Which importance score picks the best cubic operators

Example 1: aminoborane, in 6-31G

Aminoborane (BH₄N, SMILES BN). Its nuclei are fixed at these points, in Å:
B 0 0 0.774
N 0 0 −0.604
H3 0 −1.025 1.341
H4 0 1.025 1.341
H5 0 0.836 −1.164
H6 0 −0.836 −1.164
We keep 12 electrons in 24 localized RHF/6-31G orbitals, and freeze 4 core electrons. Filled in Hartree–Fock: 1 = σ(B–N), 2 = πx(B–N), 3 = σ(B–H3), 4 = σ(B–H4), 5 = σ(N–H5), 6 = σ(N–H6). Empty: 7 = σ*(B–N), 8 = πx*(B–N), 9 = σ*(B–H3), 10 = σ*(B–H4), 11 = σ*(N–H5), 12 = σ*(N–H6). Outer (empty, and beyond the valence shells): 13–16 = s, px, py, pz on B; 17–20 = s, px, py, pz on N; 21 = s on H3; 22 = s on H4; 23 = s on H5; 24 = s on H6.

H is the Hamiltonian in these orbitals, defined by its integrals rounded to doubles, and E₀ is its lowest singlet energy, in this finite basis and not the continuum. Energies are in millihartree, measured from the Hartree–Fock energy, rounded to −81.46180 hartree. Hartree–Fock means the solution that our iterations reach, which need not be the lowest. Bounds are proved, rounding errors included, and other numbers are only computed. The bounds are rounded outwards, and the windows between them come from the printed numbers. A solve can stop short of its optimum, usually by under 0.1 millihartree, so two solves of the same program can differ slightly.

A lower bound L comes from a semidefinite program that writes H − L as a sum of squares, plus terms that vanish at this electron number and spin. The P, Q and G conditions supply the squares O†O in which O is a sum of terms a_p a_q (P), of terms a†_p a†_q (Q), or of terms a†_p a_q and a constant (G). The T2′ condition supplies (C + u)†(C + u) + (C + v)(C + v)†, whose three-body parts cancel. Here C is a sum of cubic terms a†_p a_q a_r, and u and v are sums of single annihilators. We use the doublet part of T2′, in which C has spin ½ and is a sum of terms E_pq a_r, where E_pq = a†_p↑ a_q↑ + a†_p↓ a_q↓. The dual program minimizes the energy over one- and two-electron density matrices that give the vanishing terms a zero mean and no allowed square a negative one. No real state need have these relaxed density matrices. A square's mean is a quadratic form in its coefficients, so each condition says that this form's matrix has no negative eigenvalue. To write it, we normal-order the terms with respect to Hartree–Fock, and count distinct products of spin-orbital operators as orthonormal.

An upper bound comes from a trial state, for which we try two or more choices of orbitals and starting point, suggested by a rough solve with T2′, and keep the most promising. Apart from the bound, we compute the state's second-order perturbation correction, from a random sample of its terms if there are too many to sum.

A selected-CI trial state of about 1 million determinants in localized orbitals gives E₀ ≤ −190.9, and second-order perturbation theory would lower its energy by 0.45. P, Q and G give E₀ ≥ −240.6, so the window between the bounds is 49.7 wide.

The whole T2′ matrix has rows for 24³ = 13824 index triples pqr. It gives E₀ ≥ −192.7, a window of 1.8. We now start from no triples, and add them in batches. In each round every score below proposes the remaining triples that it ranks highest, we solve with each proposal, and we keep the one that gains most. The batches' sizes are drawn at random, first as 2% to 4% of all triples and then as 45% to 90% of those that we have, and rounded to one figure. We stop once we have 97% of the whole matrix's gain, or when the next batch, before rounding, would take us past 70% of its triples. The triples pqr and prq go together, with the larger of their scores. We work out the scores with energies in hartree, and add 10⁻⁷ d_p d_q d_r to break ties. Here d_p is how far the trial state's occupation of p lies from Hartree–Fock's, and Γ_ps,qr = Σ_στ ⟨a†_pσ a†_sτ a_rτ a_qσ⟩ is the two-electron density matrix.
- least change: the least of d_p, d_q and d_r.
- occupied annihilators: how many of q and r are occupied in Hartree–Fock.
- relaxed Γ: the sum of Γ_ps,qr² over s in the present relaxed density matrices, for p and s different from q and r.
- discrepancy: the sum over s of the squared difference between the present relaxed Γ_ps,qr and the trial state's.
- eigenvectors: the squared coefficient of the triple in the ten lowest eigenvectors of the whole T2′ matrix at the present relaxed density matrices, each weighted by the size of its eigenvalue, and averaged over pqr and prq.
- weighted eigenvectors: the triple's diagonal element in the whole T2′ matrix at the present relaxed density matrices, times its squared coefficient in the ten lowest eigenvectors, each weighted by the size of its eigenvalue, and averaged over pqr and prq.

In order of the orbitals, d = 0.024, 0.049, 0.027, 0.027, 0.028, 0.028, 0.020, 0.038, 0.018, 0.018, 0.023, 0.023, 0.003, 0.002, 0.004, 0.003, 0.002, 0.011, 0.003, 0.004, 0.003, 0.003, 0.002, 0.002.

Before trying a change, we find the lowest and the fifth-lowest eigenvalue of the enlarged T2′ matrix at the present relaxed density matrices, in thousandths. A negative eigenvalue is a violation, and any above −0.05 is shown as 0. For each proposal we also give its two highest triples, and its commonest patterns. A pattern such as e†ff says that p is an empty valence orbital and q and r are filled, and o is outer.

Round 1, with a batch of at most 300 triples.
score | highest triples | patterns | lowest eigenvalue | fifth
least change | (2,2,2) (2,8,2) | f†ff 58%, f†fe 24%, e†ff 12% | −9.4 | −2.6
occupied annihilators | (2,2,2) (8,2,2) | f†ff 68%, e†ff 32% | −9.2 | −0.6
relaxed Γ | (8,2,2) (2,8,8) | e†ff 35%, f†ee 33%, o†ff 14% | −8.6 | −5.4
discrepancy | (1,2,1) (8,5,2) | e†ff 41%, f†ee 29%, f†ff 14% | −13.2 | −4.9
eigenvectors | (3,3,3) (4,4,4) | f†ff 31%, f†fe 24%, e†fe 22% | −11.7 | −4.5
weighted eigenvectors | (2,8,8) (8,2,2) | e†ff 31%, f†ee 27%, f†ff 16% | −15.4 | −7.3
Gains (here and below, from the unrounded bounds), largest first: weighted eigenvectors 8.1, relaxed Γ 7.0, discrepancy 5.2, eigenvectors 3.1, occupied annihilators 1.2, least change 0.48.
The best proposal makes 300 triples and gives E₀ ≥ −232.6, a window of 41.7.

Round 2, with a batch of at most 200 triples.
score | highest triples | patterns | lowest eigenvalue | fifth
least change | (6,2,2) (2,8,6) | f†ff 62%, f†fe 30% | −3.4 | −1.5
occupied annihilators | (6,2,2) (5,2,2) | f†ff 82%, e†ff 18% | −2.7 | −1.6
relaxed Γ | (21,3,3) (22,4,4) | f†eo 29%, o†ff 29%, e†ff 22% | −4.3 | −2.4
discrepancy | (1,2,1) (5,5,2) | e†ff 31%, f†ee 22%, f†eo 15% | −4.6 | −2.7
eigenvectors | (4,8,4) (3,8,3) | f†fe 28%, e†fe 25%, f†ff 22% | −4.7 | −3.0
weighted eigenvectors | (3,10,10) (4,9,9) | f†eo 30%, f†oo 19%, f†ee 14% | −5.9 | −3.8
Gains, largest first: relaxed Γ 7.6, weighted eigenvectors 7.4, discrepancy 6.4, eigenvectors 3.4, least change 1.2, occupied annihilators 1.1.
The best proposal makes 499 triples and gives E₀ ≥ −225.0, a window of 34.1.

Round 3, with a batch of at most 200 triples.
score | highest triples | patterns | lowest eigenvalue | fifth
least change | (6,2,2) (2,8,6) | f†ff 62%, f†fe 30% | −3.1 | −1.0
occupied annihilators | (6,2,2) (5,2,2) | f†ff 82%, e†ff 18% | −2.0 | −1.1
relaxed Γ | (16,2,2) (15,3,2) | f†eo 31%, o†ff 26%, e†ff 20% | −2.7 | −1.6
discrepancy | (5,5,2) (6,6,2) | o†ff 24%, e†ff 21%, f†eo 20% | −2.6 | −1.8
eigenvectors | (4,8,4) (3,8,3) | e†fe 24%, f†ff 24%, f†fe 23% | −4.5 | −2.7
weighted eigenvectors | (4,8,4) (3,8,3) | f†oo 26%, f†eo 23%, f†ff 16% | −4.7 | −3.2
Gains, largest first: relaxed Γ 6.1, discrepancy 5.7, weighted eigenvectors 5.5, eigenvectors 3.2, least change 1.4, occupied annihilators 1.4.
The best proposal makes 699 triples and gives E₀ ≥ −218.9, a window of 28.0.

Round 4, with a batch of at most 300 triples.
score | highest triples | patterns | lowest eigenvalue | fifth
least change | (6,2,2) (6,8,2) | f†ff 57%, f†fe 25%, e†fe 11% | −3.4 | −1.6
occupied annihilators | (6,2,2) (5,2,2) | f†ff 56%, o†ff 31%, e†ff 13% | −2.6 | −1.5
relaxed Γ | (13,2,1) (2,14,13) | f†eo 29%, o†ff 25%, f†oo 20% | −2.6 | −1.5
discrepancy | (1,2,1) (5,5,2) | o†ff 41%, f†fe 17%, f†oo 16% | −2.5 | −1.8
eigenvectors | (3,8,3) (4,8,4) | e†fe 29%, f†fe 27%, f†ff 18% | −4.8 | −3.7
weighted eigenvectors | (3,8,3) (4,8,4) | f†fe 17%, e†fe 15%, f†ff 14% | −4.6 | −3.4
Gains, largest first: weighted eigenvectors 6.3, relaxed Γ 5.6, discrepancy 5.5, eigenvectors 4.6, occupied annihilators 3.3, least change 2.1.
The best proposal makes 999 triples and gives E₀ ≥ −212.6, a window of 21.7.

Round 5, with a batch of at most 800 triples.
score | highest triples | patterns | lowest eigenvalue | fifth
least change | (6,2,2) (2,6,6) | f†fe 35%, e†fe 31%, f†ff 16% | −2.2 | −1.6
occupied annihilators | (6,2,2) (5,2,2) | o†ff 37%, f†fe 25%, e†fe 18% | −2.5 | −1.2
relaxed Γ | (20,2,2) (13,2,1) | f†eo 38%, o†ff 24%, f†oo 22% | −2.7 | −1.6
discrepancy | (20,2,2) (18,3,2) | o†ff 28%, f†eo 27%, f†oo 25% | −2.3 | −1.4
eigenvectors | (23,23,8) (24,24,8) | e†fe 18%, f†fe 16%, o†eo 10% | −3.2 | −2.8
weighted eigenvectors | (5,2,2) (6,2,2) | f†eo 25%, f†oo 13%, f†fe 11% | −3.9 | −2.9
Gains, largest first: weighted eigenvectors 8.2, relaxed Γ 6.7, eigenvectors 6.7, discrepancy 5.8, occupied annihilators 5.6, least change 3.4.
The best proposal makes 1798 triples and gives E₀ ≥ −204.3, a window of 13.4.

Round 6, with a batch of at most 1000 triples.
score | highest triples | patterns | lowest eigenvalue | fifth
least change | (5,6,2) (6,5,2) | e†fe 29%, f†fe 26%, e†ee 13% | −0.8 | −0.6
occupied annihilators | (5,6,2) (6,5,2) | e†fe 29%, f†fe 26%, o†ff 25% | −1.0 | −0.7
relaxed Γ | (20,2,2) (13,2,1) | f†oo 28%, f†eo 27%, o†ff 21% | −1.1 | −0.9
discrepancy | (20,2,2) (19,4,3) | f†oo 31%, f†eo 22%, o†ff 21% | −1.1 | −0.7
eigenvectors | (7,18,2) (17,17,8) | o†fo 27%, e†fo 20%, o†eo 12% | −1.7 | −1.4
weighted eigenvectors | (20,2,2) (7,18,2) | f†eo 15%, f†oo 13% | −1.8 | −1.4
Gains, largest first: eigenvectors 5.6, weighted eigenvectors 5.6, relaxed Γ 4.0, occupied annihilators 3.5, discrepancy 3.4, least change 1.8.
The best proposal makes 2798 triples and gives E₀ ≥ −198.7, a window of 7.8.

Round 7, with a batch of at most 2000 triples.
score | highest triples | patterns | lowest eigenvalue | fifth
least change | (5,6,2) (6,5,2) | e†fe 12%, f†fo 12%, f†fe 12% | −0.7 | −0.4
occupied annihilators | (5,6,2) (6,5,2) | f†fo 30%, o†fe 16%, e†fo 14% | −0.8 | −0.5
relaxed Γ | (13,2,1) (19,4,3) | f†oo 27%, f†eo 20%, o†ff 12% | −0.9 | −0.6
discrepancy | (19,4,3) (17,3,3) | f†oo 26%, f†eo 19%, f†fo 14% | −1.0 | −0.7
eigenvectors | (14,18,14) (18,18,14) | o†fo 23%, e†fo 19%, o†eo 11% | −0.8 | −0.7
weighted eigenvectors | (8,14,8) (2,14,2) | f†oo 16%, f†eo 14%, e†eo 11% | −1.1 | −0.8
Gains, largest first: weighted eigenvectors 4.1, relaxed Γ 3.9, discrepancy 3.9, occupied annihilators 3.1, eigenvectors 2.7, least change 2.0.
The best proposal makes 4798 triples and gives E₀ ≥ −194.6, a window of 3.7.

Round 8, with a batch of at most 4000 triples.
score | highest triples | patterns | lowest eigenvalue | fifth
least change | (5,8,6) (6,8,5) | o†eo 14%, o†fo 13%, f†fo 11% | −0.3 | −0.3
occupied annihilators | (4,6,2) (4,5,2) | o†fo 36%, f†fo 16%, o†fe 14% | −0.4 | −0.3
relaxed Γ | (20,3,1) (20,4,1) | o†fo 17%, f†fo 13%, o†fe 11% | −0.4 | −0.3
discrepancy | (15,6,1) (15,5,1) | o†fo 21%, o†fe 12%, f†fo 11% | −0.5 | −0.4
eigenvectors | (19,17,1) (19,20,7) | o†eo 26%, o†fo 26%, o†oo 18% | −0.5 | −0.4
weighted eigenvectors | (10,23,4) (9,24,3) | o†fo 20%, o†eo 17% | −0.5 | −0.4
Gains, largest first: weighted eigenvectors 1.6, relaxed Γ 1.5, discrepancy 1.5, occupied annihilators 1.4, eigenvectors 1.3, least change 1.1.
The best proposal makes 8797 triples and gives E₀ ≥ −192.9, a window of 2.0.

So 64% of the triples gain 47.7 of the possible 47.9, or 100%.

Example 2: ammonia oxide with its N–O bond stretched to 2.25 Å, in 6-31G

The definitions and methods carry over from above, with every symbol now referring to this example.

Ammonia oxide (H₃NO, SMILES [NH3+][O-]), with its N–O bond stretched from 1.35 to 2.25 Å. Its nuclei are fixed at these points, in Å:
N 0 0.937 0
O 0 −1.313 0
H3 0.486 1.315 0.841
H4 −0.971 1.315 0
H5 0.486 1.315 −0.841
We keep 14 electrons in 22 localized RHF/6-31G orbitals, and freeze 4 core electrons. Filled in Hartree–Fock: 1 = sp(N), 2 = σ(N–H3), 3 = σ(N–H4), 4 = σ(N–H5), 5 = s(O), 6 = px(O), 7 = pz(O). Empty: 8 = σ*(N–H3), 9 = σ*(N–H4), 10 = σ*(N–H5), 11 = py(O). Outer (empty, and beyond the valence shells): 12–15 = s, px, py, pz on N; 16–19 = s, px, py, pz on O; 20 = s on H3; 21 = s on H4; 22 = s on H5.

Energies are in millihartree, measured from the Hartree–Fock energy, rounded to −130.84313 hartree.

A selected-CI trial state of about 1 million determinants in localized orbitals gives E₀ ≤ −238.6, and second-order perturbation theory would lower its energy by 0.42. P, Q and G give E₀ ≥ −302.5, so the window between the bounds is 63.9 wide.

The whole T2′ matrix has rows for 22³ = 10648 index triples pqr. It gives E₀ ≥ −242.2, a window of 3.6. We now start from no triples, and add them in batches.
- product: d_p d_q d_r.
- exchange: the exchange integral (pq|qp) times d_r.

In order of the orbitals, d = 0.069, 0.031, 0.031, 0.031, 0.017, 0.069, 0.069, 0.026, 0.026, 0.026, 0.161, 0.004, 0.005, 0.013, 0.005, 0.009, 0.017, 0.003, 0.017, 0.002, 0.002, 0.002.

Round 1, with a batch of at most 300 triples.
score | highest triples | patterns | lowest eigenvalue | fifth
least change | (11,11,11) (1,11,11) | f†ff 58%, f†fe 24%, e†ff 12% | −24.3 | −1.8
product | (11,11,11) (1,11,11) | f†fe 28%, e†fe 17%, e†ff 14% | −23.7 | −1.3
occupied annihilators | (11,1,1) (11,7,1) | f†ff 69%, e†ff 25% | −3.4 | 0
exchange | (5,11,5) (7,11,7) | f†ff 26%, o†fo 22%, e†fe 19% | −11.8 | −2.5
relaxed Γ | (11,7,7) (11,6,6) | e†ff 23%, o†ff 22%, f†eo 21% | −7.2 | −3.9
discrepancy | (5,11,5) (2,11,2) | f†ff 30%, e†ff 15%, f†ee 13% | −28.4 | −3.5
Gains (here and below, from the unrounded bounds), largest first: relaxed Γ 4.2, discrepancy 4.1, exchange 2.9, product 1.3, least change 1.2, occupied annihilators 0.01.
The best proposal makes 300 triples and gives E₀ ≥ −298.4, a window of 59.8.

Round 2, with a batch of at most 200 triples.
score | highest triples | patterns | lowest eigenvalue | fifth
least change | (11,11,11) (11,11,1) | f†ff 60%, f†fe 27% | −31.2 | −4.9
product | (11,11,11) (11,11,1) | f†fe 31%, e†fe 25%, f†ff 11% | −31.1 | −4.8
occupied annihilators | (11,7,6) (11,7,4) | f†ff 72%, e†ff 24% | −11.8 | −2.3
exchange | (5,11,5) (7,11,7) | o†fo 33%, f†ff 26%, e†fe 15% | −31.7 | −6.3
relaxed Γ | (1,18,17) (1,19,18) | o†ff 26%, f†eo 25%, f†oo 16% | −4.7 | −3.1
discrepancy | (5,11,5) (11,11,5) | f†ff 46%, f†fe 28% | −31.7 | −7.6
Gains, largest first: discrepancy 11.2, exchange 9.0, relaxed Γ 7.2, least change 5.2, product 4.9, occupied annihilators 3.3.
The best proposal makes 500 triples and gives E₀ ≥ −287.2, a window of 48.6.

Round 3, with a batch of at most 300 triples.
score | highest triples | patterns | lowest eigenvalue | fifth
least change | (6,11,7) (7,11,6) | f†ff 47%, f†fe 31%, e†ff 12% | −4.1 | −2.0
product | (6,11,7) (7,11,6) | f†fe 24%, e†fe 23%, f†ff 23% | −3.9 | −2.2
occupied annihilators | (11,7,6) (11,7,4) | f†ff 65%, e†ff 27% | −2.3 | −1.2
exchange | (17,17,11) (19,19,11) | o†fo 42%, o†eo 21%, e†fe 13% | −6.1 | −4.1
relaxed Γ | (16,5,5) (5,16,16) | f†eo 27%, o†ff 25%, f†oo 15% | −4.4 | −2.9
discrepancy | (10,7,1) (8,7,1) | f†fo 24%, e†fe 21%, o†ff 19% | −5.0 | −2.7
Gains, largest first: relaxed Γ 13.8, exchange 11.1, discrepancy 9.0, product 3.1, least change 2.6, occupied annihilators 1.9.
The best proposal makes 800 triples and gives E₀ ≥ −273.4, a window of 34.8.

Round 4, with a batch of at most 600 triples.
score | highest triples | patterns | lowest eigenvalue | fifth
least change | (6,11,7) (7,11,6) | f†fe 35%, f†ff 24%, e†fe 21% | −6.4 | −5.0
product | (6,11,7) (7,11,6) | f†ff 25%, f†fe 19%, e†fe 12% | −5.3 | −2.8
occupied annihilators | (11,7,6) (11,6,4) | o†ff 42%, f†ff 41%, e†ff 17% | −3.3 | −1.4
exchange | (17,17,11) (19,19,11) | o†fo 27%, o†eo 19% | −6.7 | −4.8
relaxed Γ | (1,12,9) (1,12,8) | f†eo 28%, o†ff 22%, f†oo 18% | −6.6 | −3.2
discrepancy | (18,7,7) (18,6,6) | f†fo 27%, o†ff 16%, e†fe 15% | −5.1 | −2.8
Gains, largest first: exchange 13.7, relaxed Γ 9.2, discrepancy 8.4, least change 6.1, product 6.0, occupied annihilators 5.1.
The best proposal makes 1400 triples and gives E₀ ≥ −259.7, a window of 21.1.

Round 5, with a batch of at most 1000 triples.
score | highest triples | patterns | lowest eigenvalue | fifth
least change | (6,11,7) (7,11,6) | f†fe 27%, f†ff 22%, e†fe 16% | −4.5 | −3.1
product | (6,11,7) (7,11,6) | f†ff 19%, f†fe 18%, f†fo 11% | −4.3 | −3.3
occupied annihilators | (11,7,6) (11,6,4) | o†ff 39%, f†ff 22%, f†fe 13% | −4.1 | −2.5
exchange | (10,15,11) (15,11,8) | f†fo 17%, o†fe 12%, o†fo 10% | −2.6 | −1.7
relaxed Γ | (19,5,1) (16,6,1) | f†eo 27%, f†oo 26%, o†ff 21% | −3.5 | −1.8
discrepancy | (19,5,1) (17,5,1) | o†ff 22%, f†eo 17%, f†oo 15% | −4.2 | −2.2
Gains, largest first: relaxed Γ 7.7, exchange 6.9, discrepancy 6.8, occupied annihilators 6.5, least change 4.7, product 4.6.
The best proposal makes 2400 triples and gives E₀ ≥ −252.0, a window of 13.4.

Round 6, with a batch of at most 1000 triples.
score | highest triples | patterns | lowest eigenvalue | fifth
least change | (6,11,7) (7,11,6) | f†fe 27%, f†ff 21%, e†fe 13% | −3.4 | −1.9
product | (6,11,7) (7,11,6) | f†fe 21%, f†ff 19%, f†fo 14% | −3.1 | −2.0
occupied annihilators | (1,7,6) (6,7,1) | f†fe 21%, f†ff 21%, o†ff 18% | −2.7 | −1.9
exchange | (10,15,11) (15,11,8) | f†fo 16%, o†fe 14%, o†fo 11% | −2.5 | −1.4
relaxed Γ | (17,5,3) (22,7,1) | f†oo 18%, o†ff 13%, f†fo 12% | −2.7 | −1.9
discrepancy | (3,4,1) (3,2,1) | f†fo 21%, f†fe 16%, f†ff 14% | −2.7 | −1.9
Gains, largest first: relaxed Γ 4.5, exchange 4.3, discrepancy 3.7, product 3.4, occupied annihilators 3.0, least change 2.8.
The best proposal makes 3400 triples and gives E₀ ≥ −247.6, a window of 9.0.

Round 7, with a batch of at most 3000 triples.
score | highest triples | patterns | lowest eigenvalue | fifth
least change | (1,7,6) (4,11,7) | f†fo 16%, o†fo 14%, e†fo 11% | −2.2 | −1.5
product | (4,11,7) (6,11,4) | f†fo 23%, e†fo 15%, o†fe 11% | −2.3 | −1.6
occupied annihilators | (1,7,6) (6,4,1) | f†fo 28%, o†fo 26%, e†fo 18% | −1.8 | −1.4
exchange | (10,15,11) (15,11,8) | o†fo 21%, f†fo 15%, o†eo 12% | −2.2 | −1.8
relaxed Γ | (21,7,5) (5,21,19) | o†fo 16%, f†fo 16%, e†fo 12% | −2.4 | −1.5
discrepancy | (1,5,2) (1,5,3) | f†fo 20%, o†fo 12%, o†fe 12% | −2.4 | −1.8
Gains, largest first: exchange 4.7, discrepancy 4.5, relaxed Γ 4.3, product 3.8, least change 3.7, occupied annihilators 3.6.
The best proposal makes 6400 triples and gives E₀ ≥ −242.8, a window of 4.2.

So 60% of the triples gain 59.7 of the possible 60.3, or 99%.